The bottom of a frustrated band on an infinite decorated chain of three sites per cell

The operator cᵢ† puts a particle on site i. H is the sum of h over all shifts of the site numbers by multiples of 3. Enclose the lowest one-particle energy E₀ for
  (a) h = (c₁†c₃ + c₁†c₄ + c₂†c₃ + 2c₃†c₄ + h.c.) − c₁†c₁ + c₂†c₂
  (b) h = (−2c₁†c₃ − 2c₁†c₄ − 2c₂†c₃ + c₃†c₄ + h.c.) − c₁†c₁ + c₂†c₂ + c₃†c₃
  (c) h = (2c₁†c₃ + c₁†c₄ − 2c₂†c₃ + c₃†c₄ + h.c.) + c₃†c₃
  (d) h = (−c₁†c₃ − c₁†c₄ + c₂†c₃ + c₃†c₄ + h.c.) + 2c₂†c₂ − c₃†c₃

Bounds are rounded outwards (lower ones down, upper ones up). Percentages come from the rounded numbers as printed.

(a) For amplitudes that gain a phase z = exp(ik) per cell, H becomes
  [−1 + z + z⁻¹, 0, 1 + 2z⁻¹]
  [0, 1, 1]
  [1 + 2z, 1, 0]
Making every hopping negative can only lower E₀, as replacing ψ by |ψ| shows. The least ratio Hψ/ψ of any positive ψ is then a lower bound (Barta). With all hoppings negative and z = 1, (3, 1, 2) goes to (−15, −1, −10), so E₀ ≥ −5.

With the true signs, and x = cos k in [−1, 1], the leading minors of H + 3.4 are
  2x + 2.4 ≥ 0.4, least at x = −1
  8.8x + 10.56 ≥ 1.76, least at x = −1
  10.32x + 11.504 ≥ 1.184, least at x = −1
The last is never negative and the others are positive, so by Sylvester's criterion E₀ ≥ −3.4. But det(H + 3.3) = 9.18x + 8.837 is −0.343 at x = −1, so a level lies below −3.3.

Hence −3.4 ≤ E₀ ≤ −3.3, a gap of 3.0% of the upper bound's depth below the spectrum's mean (at 0). Numerically (uncertified) E₀ ≈ −3.3234, so the lower bound has 77% of the slack.

(b) Now H(z) is
  [−1 − 2z − 2z⁻¹, 0, −2 + z⁻¹]
  [0, 1, −2]
  [−2 + z, −2, 1]
With all hoppings negative and z = 1, (4, 1, 2) goes to (−26, −3, −12), so E₀ ≥ −13/2 = −6.5.

With the true signs, the leading minors of H + 5.2 are
  −4x + 4.2 ≥ 0.2, least at x = 1
  −24.8x + 26.04 ≥ 1.24, least at x = 1
  −112.96x + 113.648 ≥ 0.688, least at x = 1
So E₀ ≥ −5.2. But det(H + 5.1) = −108.44x + 105.661 is −2.779 at x = 1, so a level lies below −5.1.

Hence −5.2 ≤ E₀ ≤ −5.1, a gap of 1.8% of the upper bound's depth below the spectrum's mean (at 1/3). Numerically E₀ ≈ −5.1807, so the upper bound has 81% of the slack.

(c) Now H(z) is
  [z + z⁻¹, 0, 2 + z⁻¹]
  [0, 0, −2]
  [2 + z, −2, 1]
With all hoppings negative and z = 1, (8, 3, 6) goes to (−34, −12, −24), so E₀ ≥ −17/4 = −4.25.

With the true signs, the leading minors of H + 2.6 are
  2x + 2.6 ≥ 0.6, least at x = −1
  5.2x + 6.76 ≥ 1.56, least at x = −1
  0.32x + 0.936 ≥ 0.616, least at x = −1
So E₀ ≥ −2.6. But det(H + 2.5) = −0.5x − 0.625 is −1.125 at x = 1, so a level lies below −2.5.

Hence −2.6 ≤ E₀ ≤ −2.5, a gap of 3.5% of the upper bound's depth below the spectrum's mean (at 1/3). Numerically E₀ ≈ −2.5484, so the lower bound has 52% of the slack.

(d) Now H(z) is
  [−z − z⁻¹, 0, −1 + z⁻¹]
  [0, 2, 1]
  [−1 + z, 1, −1]
With all hoppings negative and z = 1, (6, 1, 5) goes to (−22, −3, −18), so E₀ ≥ −11/3 ≥ −3.67.

With the true signs, the leading minors of H + 2.2 are
  −2x + 2.2 ≥ 0.2, least at x = 1
  −8.4x + 9.24 ≥ 0.84, least at x = 1
  0.32x + 0.488 ≥ 0.168, least at x = −1
So E₀ ≥ −2.2. But det(H + 2.1) = 1.18x − 0.829 is −2.009 at x = −1, so a level lies below −2.1.

Hence −2.2 ≤ E₀ ≤ −2.1, a gap of 4.1% of the upper bound's depth below the spectrum's mean (at 1/3). Numerically E₀ ≈ −2.1926, so the upper bound has 93% of the slack.